How small can Mo⁹⁺ be?

Mo⁹⁺ (arsenic-like molybdenum) has 33 electrons and a fixed nucleus, with H = Σᵢ(−½∇ᵢ² − 42/rᵢ) + W (continuum, nonrelativistic, atomic units), where W sums 1/rᵢⱼ over 528 pairs. What do bounds on energies prove about ⟨Σrᵢ⟩, ⟨Σrᵢ²⟩ and ⟨Σ1/rᵢ²⟩ in an exact ground state, of energy E?

Bounds are rounded outwards (lower ones down, upper ones up), as are the two percentages that pin ⟨Σ1/rᵢ²⟩. The gap and percentages come from the printed numbers.

The Hartree–Fock determinant [Ar] 3d¹⁰ 4s² 4p³ ⁴S° gives E ≤ −3952. So for an observable A and any number t, a lower bound L on H + tA gives, in the ground state, t⟨A⟩ ≥ L − E ≥ L + 3952. Smearing the 33 electrons to Gaussians of width s lowers their repulsion, and their difference from a screening charge (charges q shaped like exp(−r²/a²)) has a positive Coulomb energy. Dropping that square gives Onsager's inequality W ≥ Σᵢu(rᵢ) − D, with u(r) = maxₛ[Σq erf(r/√(a² + s²))/r − 1/(√(2π)s)] and D = ΣΣqq′/√(π(a² + a′²)). That leaves independent electrons, whose lowest levels we add up. At t = 0, (q, a) = (1.8, 0.036), (6.3, 0.11), (16.5, 0.32), (8.2, 0.8) gives D ≤ 1384.24 (the unrounded sum of self-energies near 35.9, 144, 339, 33.5 and cross terms near 111, 104, 20.8, 347, 72.2, 177). At a few radii, with one term for each Gaussian and the smeared electron's self-energy last, adding the terms as rounded:

r | best s | u(r) | screened charge 42 − ru
0.02 | 0.025 | 43 + 62 + 58 + 12 − 16 = 159 | 38.8
0.05 | 0.034 | 30.5 + 58.1 + 57.4 + 11.5 − 11.7 = 145.8 | 34.7
0.1 | 0.050 | 17.6 + 47.8 + 55.7 + 11.5 − 8.0 = 124.6 | 29.5
0.2 | 0.082 | 9.0 + 30.3 + 50.2 + 11.3 − 4.9 = 95.9 | 22.8
0.5 | 0.18 | 3.60 + 12.59 + 31.21 + 10.03 − 2.22 = 55.21 | 14.4
1 | 0.39 | 1.80 + 6.30 + 16.42 + 7.28 − 1.02 = 30.78 | 11.2
2 | 0.87 | 0.90 + 3.15 + 8.23 + 4.03 − 0.46 = 15.85 | 10.3

Lower bounds on the filled levels of −½∇² − 42/r + u are 1s² −730.00, 2s² −109.38, 2p⁶ −102.25, 3s² −24.72, 3p⁶ −21.82, 3d¹⁰ −16.32, 4s² −8.33, 4p³ −7.35, so E ≥ −2674.53 − 1384.24 ≥ −4059. That gap, 107 or 2.7% of the upper bound's size, gets divided by t, so t can't be small, while a large t distorts the atom.

The virial theorem puts the kinetic energy at T ≤ 4059. Hardy's inequality gives ⟨Σ1/rᵢ²⟩ ≤ 8T ≤ 32472. Filling oscillator shells, 2 × 1.5 + 6 × 2.5 + 12 × 3.5 + 13 × 4.5 = 118.5, gives ⟨Σrᵢ²⟩ ≥ 118.5²/2T ≥ 1.7. Filling hydrogenic ones gives ⟨Σ1/rᵢ⟩ ≤ 2√((2/2 + 8/8 + 18/18 + 5/32)T) ≤ 227, so ⟨Σrᵢ⟩ ≥ 33²/227 ≥ 4.7. Adding tA to the one-electron potential, and refitting the screening, gives, around the best t:

A | t | L | ⟨A⟩
Σ1/rᵢ² | −0.02 | −4254 | ≤ 15100
Σ1/rᵢ² | −0.05 | −4636 | ≤ 13680
Σ1/rᵢ² | −0.1 | −5911 | ≤ 19590
Σ1/rᵢ² | 0.03 | −3824 | ≥ 4266
Σ1/rᵢ² | 0.07 | −3578 | ≥ 5342
Σ1/rᵢ² | 0.15 | −3222 | ≥ 4866
Σrᵢ | 30 | −3697 | ≥ 8.5
Σrᵢ | 70 | −3277 | ≥ 9.6
Σrᵢ | 150 | −2558 | ≥ 9.2
Σrᵢ² | 30 | −3866 | ≥ 2.8
Σrᵢ² | 70 | −3686 | ≥ 3.8
Σrᵢ² | 150 | −3411 | ≥ 3.6

With the term 70r², (q, a) = (1.7, 0.035), (5.5, 0.1), (18.6, 0.29), (7.3, 0.45) gives D ≤ 1690.31 and, per electron, the lower bounds 1s² −714.09, 2s² −94.32, 2p⁶ −87.16, 3s² −4.64, 3p⁶ −2.10, 3d¹⁰ 2.17, 4f⁵ 28.87, so H + tA ≥ −1995.61 − 1690.31 ≥ −3686. Hence ⟨Σrᵢ²⟩ ≥ (−3686 + 3952)/70 ≥ 3.8. Compared with t = 0, this filling has 5 more in 4f, with 2 fewer in 4s and 3 fewer in 4p.

With the term 70r, (q, a) = (1.6, 0.034), (5.4, 0.097), (15.9, 0.26), (10.1, 0.45) gives D ≤ 1704.53 and, per electron, the lower bounds 1s² −709.45, 2s² −84.29, 2p⁶ −78.01, 3s² 10.38, 3p⁶ 12.65, 3d¹⁰ 16.40, 4s² 44.44, 4f³ 44.61, so H + tA ≥ −1572.17 − 1704.53 ≥ −3277. Hence ⟨Σrᵢ⟩ ≥ (−3277 + 3952)/70 ≥ 9.6.

The term −0.05/r² lowers the effective l of s states to √(¼ − 0.1) − ½ = −0.11. Then (q, a) = (1.8, 0.031), (6.1, 0.1), (16.7, 0.31), (8.3, 0.77) gives D ≤ 1448.73 and, per electron, the lower bounds 1s² −956.15, 2s² −128.89, 2p⁶ −105.19, 3s² −27.82, 3p⁶ −21.92, 3d¹⁰ −15.91, 4s² −8.92, 4p³ −7.30, so H + tA ≥ −3187.22 − 1448.73 ≥ −4636. Hence ⟨Σ1/rᵢ²⟩ ≤ (−4636 + 3952)/(−0.05) ≤ 13680.

For comparison, per electron in the determinant's (not canonical) orbitals:

subshell | ⟨1/r²⟩ | ⟨r⟩ | ⟨r²⟩
1s | 3457 | 0.0363 | 0.00176
2s | 357 | 0.158 | 0.0295
2p | 119 | 0.136 | 0.0225
3s | 65.3 | 0.437 | 0.219
3p | 21.3 | 0.432 | 0.216
3d | 11.3 | 0.410 | 0.201
4s | 13.3 | 1.04 | 1.22
4p | 4.23 | 1.10 | 1.35
sum over all 33 | 8753 | 14.2 | 10.4

So ⟨Σ1/rᵢ²⟩, of which 1s supplies 79%, is pinned between 61% and 157% of the determinant's value. The bound on ⟨Σrᵢ⟩ reaches 68% (from T alone, 33%), and that on ⟨Σrᵢ²⟩, of which 4p supplies 39%, reaches 37% (from T alone, 16%). Neither gets an upper bound, since for t < 0 the energy is unbounded below.